Weighted Anderson clusters for the spin-(½, ½, ½, 1, 1) Heisenberg Lieb ladder

Each cell n ∈ ℤ has spins aₙ, bₙ, cₙ, dₙ and fₙ of lengths ½, ½, ½, 1 and 1 (ħ = 1), and

H = Σₙ [aₙ·dₙ + dₙ·aₙ₊₁ + cₙ·fₙ + fₙ·cₙ₊₁ − 0.5 (aₙ·bₙ + bₙ·cₙ)].

Bound the ground-state energy per cell, e, by sharing each coupling among its copies in a finite cluster, equally and then optimally.

Gaps and percentage ranges come from the printed, rounded bounds, and the ranges are rounded outwards (lower ends down, upper ends up).

If the translates of K add up to H, then e is at least K's lowest level. All bounds are verified and rounded outwards. On the consecutive sites c₁, d₁, f₁, a₂, b₂, c₂, d₂, f₂ (written c₁…f₂), equal shares give

K = a₂·d₂ + d₁·a₂ + (1/2) (c₁·f₁ + c₂·f₂) + f₁·c₂ − (1/2) (a₂·b₂ + b₂·c₂).

The lowest sectors of K begin at −3.231 for total spin 0 (30 multiplets), −3.270 for 1 (72), −3.3114 for 2 (76) and −3.063 for 3 (52). So e ≥ −3.312.

The lowest multiplet has ⟨c₁·f₁⟩ = −0.96 and ⟨c₂·f₂⟩ = −0.53. To first order, moving part of a positive coupling to a copy with a higher mean raises the level. Optimizing and rounding gives

K = a₂·d₂ + d₁·a₂ + c₂·f₂ + f₁·c₂ − 0.5 a₂·b₂ − 0.5 b₂·c₂.

The lowest sectors of K begin at −3.116 for total spin 0, −3.160 for 1, −3.2052 for 2 and −3.2052 for 3. So e ≥ −3.206. These shares leave c₁ out altogether. This cluster's −3.204 in the table below uses the shares before rounding.

Matrix-product states of bond dimension χ give e ≤ −2.656 (χ = 2), −3.064 (χ = 4), −3.080 (χ = 8), −3.093 (χ = 16) and −3.096 (χ = 32 to 48). For 9 of the 20 clusters tried, picked by their results, the table has the lower bound with equal shares, that level's total spin, and the bound with optimized shares. A gap is the distance to −3.096 as a fraction of |e| ≈ 3.096.

cluster | spins | states | equal shares | total spin | gap | optimized | gap | time
d₁…f₂ | 7 | 648 | −3.206 | 5/2 | 3.6% | −3.206 | 3.6% | 0.02 s
a₁…c₂ | 8 | 576 | −4.042 | 1 | 31% | −4.042 | 31% | 0.03 s
b₁…d₂ | 8 | 864 | −3.645 | ½ | 18% | −3.645 | 18% | 0.05 s
f₁…b₃ | 8 | 864 | −3.645 | ½ | 18% | −3.645 | 18% | 0.04 s
c₁…f₂ | 8 | 1296 | −3.312 | 2 | 7.0% | −3.204 | 3.5% | 0.08 s
d₁…a₃ | 8 | 1296 | −3.312 | 2 | 7.0% | −3.204 | 3.5% | 0.08 s
c₁…a₃ | 9 | 2592 | −3.418 | 3/2 | 10% | −3.202 | 3.4% | 0.08 s
a₁…f₂ | 10 | 5184 | −3.404 | 1 | 9.9% | −3.202 | 3.4% | 0.2 s
a₁…a₃ | 11 | 10368 | −3.478 | ½ | 12% | −3.200 | 3.4% | 0.7 s

So −3.200 ≤ e ≤ −3.096. The lower bound comes from the row a₁…a₃, whose shares are listed below. The cluster a₁…c₂, which cuts d₀·a₁, f₀·c₁ on the left and a₂·d₂, c₂·f₂ on the right, leaves an optimized gap of 0.946, which is 8.8 times the 0.108 of c₁…f₂, which cuts a₁·d₁, f₀·c₁, b₁·c₁ on the left and d₂·a₃, f₂·c₃ on the right.

On a₁…a₃, the rounded shares below, listed from left to right, prove e ≥ −3.200. At the optimum, some state of the lowest level gives all copies of a term one mean. The means are uncertified.

term | copies' means at equal shares | new shares | common mean at the optimum | trial state
aₙ·dₙ | −0.97, −0.72 | 0.04, 0.96 | −0.748 | −0.723
dₙ·aₙ₊₁ | −0.69, −0.98 | 0.96, 0.04 | −0.748 | −0.723
cₙ·fₙ | −0.94, −0.54 | 0.03, 0.97 | −0.743 | −0.723
fₙ·cₙ₊₁ | −0.87 | 1 | −0.754 | −0.723
aₙ·bₙ | 0.18, 0.19 | 0, −0.5 | 0.204 | 0.203
bₙ·cₙ | 0.17, 0.18 | 0, −0.5 | 0.210 | 0.203

The classical energy is −2.25, so fluctuations deepen it by 37.6 to 42.3%. Linear spin-wave theory gives −3.0445, above [−3.200, −3.096].

With coupling J on aₙ·bₙ and bₙ·cₙ, the cluster c₁…f₂ has these rounded best shares. The upper bounds use χ ≤ 16.

J | equal-share bound | shares of cₙ·fₙ | e ≥ | e ≤
−0.25 | −3.215 | 0, 1 | −3.102 | −2.994
−0.75 | −3.413 | 0, 1 | −3.312 | −3.196
−1 | −3.517 | 0, 1 | −3.419 | −3.303
−1.5 | −3.732 | 0, 1 | −3.638 | −3.521